The mixture A₄B₂C in a two-dimensional trap, with Coulomb forces

Four bosons A of mass 6, two bosons B of mass 1 and one particle C of mass 2 move in ℝ², each with p²/2m + ½mx² (ħ = ω = 1). A pair at distance r has V = 0.25/r for AA, V = 0.5/r for AB, V = 0.25/r for AC, V = 1/r for BB and V = 0.5/r for BC. E is the ground-state energy.

Bounds, including those on the pairs' levels, are rounded outwards (lower ones down, upper ones up). The gap and its percentage come from the printed numbers.

The total mass is 24 + 2 + 2 = 28. Post's identity makes H − 1 a sum of pair terms ½wp² + ½kr² + V, with k = mm′/28 and w = (m + m′)²/(28mm′). Bazley's projection certifies their levels.
pair | number | k | w | √(wk) | first order | level ≥
AA | 6 | 9/7 | 1/7 | 0.4286 | 0.4286 + 0.7675 | 0.9981
AB | 8 | 3/14 | 7/24 | 0.2500 | 0.2500 + 0.8205 | 0.7749
AC | 4 | 3/7 | 4/21 | 0.2857 | 0.2857 + 0.5427 | 0.6832
BB | 1 | 1/28 | 1/7 | 0.07143 | 0.0714 + 1.2533 | 0.5553
BC | 2 | 1/14 | 9/56 | 0.1071 | 0.1071 + 0.7236 | 0.4833
So E ≥ 1 + 6 × 0.9981 + 8 × 0.7749 + 4 × 0.6832 + 0.5553 + 2 × 0.4833 = 17.4425.

The internal kinetic energy of A₄ and B₂ can be reshared, since any normalized mix of pᵢ − P/N, pⱼ − P′/N′ and two species' relative momentum is conjugate to r, with P and P′ their total momenta. A share s from N bosons of total mass M gives like pairs w = 4s/M, and n unlike pairs √w = Σ√(s(N − 1)²/Mn) + √((M + M′)²/28MM′n). A gives 0.853 (was 6/7) to AA, 0.076 (was 1/14) to AB and 0.071 (was 1/14) to AC; B gives 0.844 (was 6/7) to AB, 0.08 (was 1/14) to BB and 0.076 (was 1/14) to BC (0.99 s to optimize).
pair | w, rounded down | √(wk) | first order | level ≥
AA | 0.853 × 1/6 ≥ 0.14216 | 0.4275 | 0.4275 + 0.7684 | 0.9973
AB | [√(0.076 × 3/64) + √(0.844 × 1/16) + √(169/2688)]² ≥ 0.29171 | 0.2500 | 0.2500 + 0.8205 | 0.7749
AC | [√(0.071 × 3/32) + √(169/1344)]² ≥ 0.19026 | 0.2856 | 0.2856 + 0.5429 | 0.6831
BB | 0.08 × 2 ≥ 0.16000 | 0.07559 | 0.0756 + 1.2183 | 0.5589
BC | [√(0.076 × 1/4) + √(1/14)]² ≥ 0.16410 | 0.1083 | 0.1083 + 0.7198 | 0.4842
Now E ≥ 1 + 6 × 0.9973 + 8 × 0.7749 + 4 × 0.6831 + 0.5589 + 2 × 0.4842 = 17.4427.

From above take exp(−½Σar²), with a = 0.69 for AA, 0.11 for AB, 0.24 for AC, −0.071 for BB and −0.019 for BC. A pair has ⟨r²⟩ = R and ⟨1/r⟩ = √(π/R), where R is its resistance in a network of conductances a. Modes within A have stiffness 4 × 0.69 + 2 × 0.11 + 1 × 0.24 = 3.22 and within B have stiffness 4 × 0.11 − 2 × 0.071 − 1 × 0.019 = 0.279. Energies are rounded up.
pair | R | (1/2)a(1/m + 1/m′) | (1/2)kR | ⟨V⟩ | all such pairs
AA | 2/3.22 ≈ 0.6211 | 0.1150 | 0.3993 | 0.5623 | 6.4596
AB | (3/4)/3.22 + (1/2)/0.279 + 1/0.8404 ≈ 3.215 | 0.0642 | 0.3445 | 0.4943 | 7.2240
AC | (3/4)/3.22 + 1/0.9203 ≈ 1.3195 | 0.0800 | 0.2828 | 0.3858 | 2.9944
BB | 2/0.279 ≈ 7.1685 | −0.0710 | 0.1281 | 0.6621 | 0.7192
BC | (1/2)/0.279 + 1/0.4211 ≈ 4.167 | −0.0142 | 0.1489 | 0.4342 | 1.1378
With the centre of mass, E ≤ 19.5350.

So 17.4427 ≤ E ≤ 19.5350. The gap 2.0923 is 20% of the trial state's Σ|⟨V⟩| = 10.4, and resharing gained little. Gaussians of the unrounded widths overshoot the reshared levels by totals of 0.4724 for AA, 0.8741 for AB, 0.2304 for AC, 0.2425 for BB and 0.2372 for BC, leaving 0.0357 for the trial state's extra kinetic energy and rounding.

Scaling every V gives:
V for AB | A's share to AB | Post | reshared | upper
0.1/r | 0.063 | 9.787 | 9.788 | 9.997
2/r | 0.073 | 35.058 | 35.057 | 44.353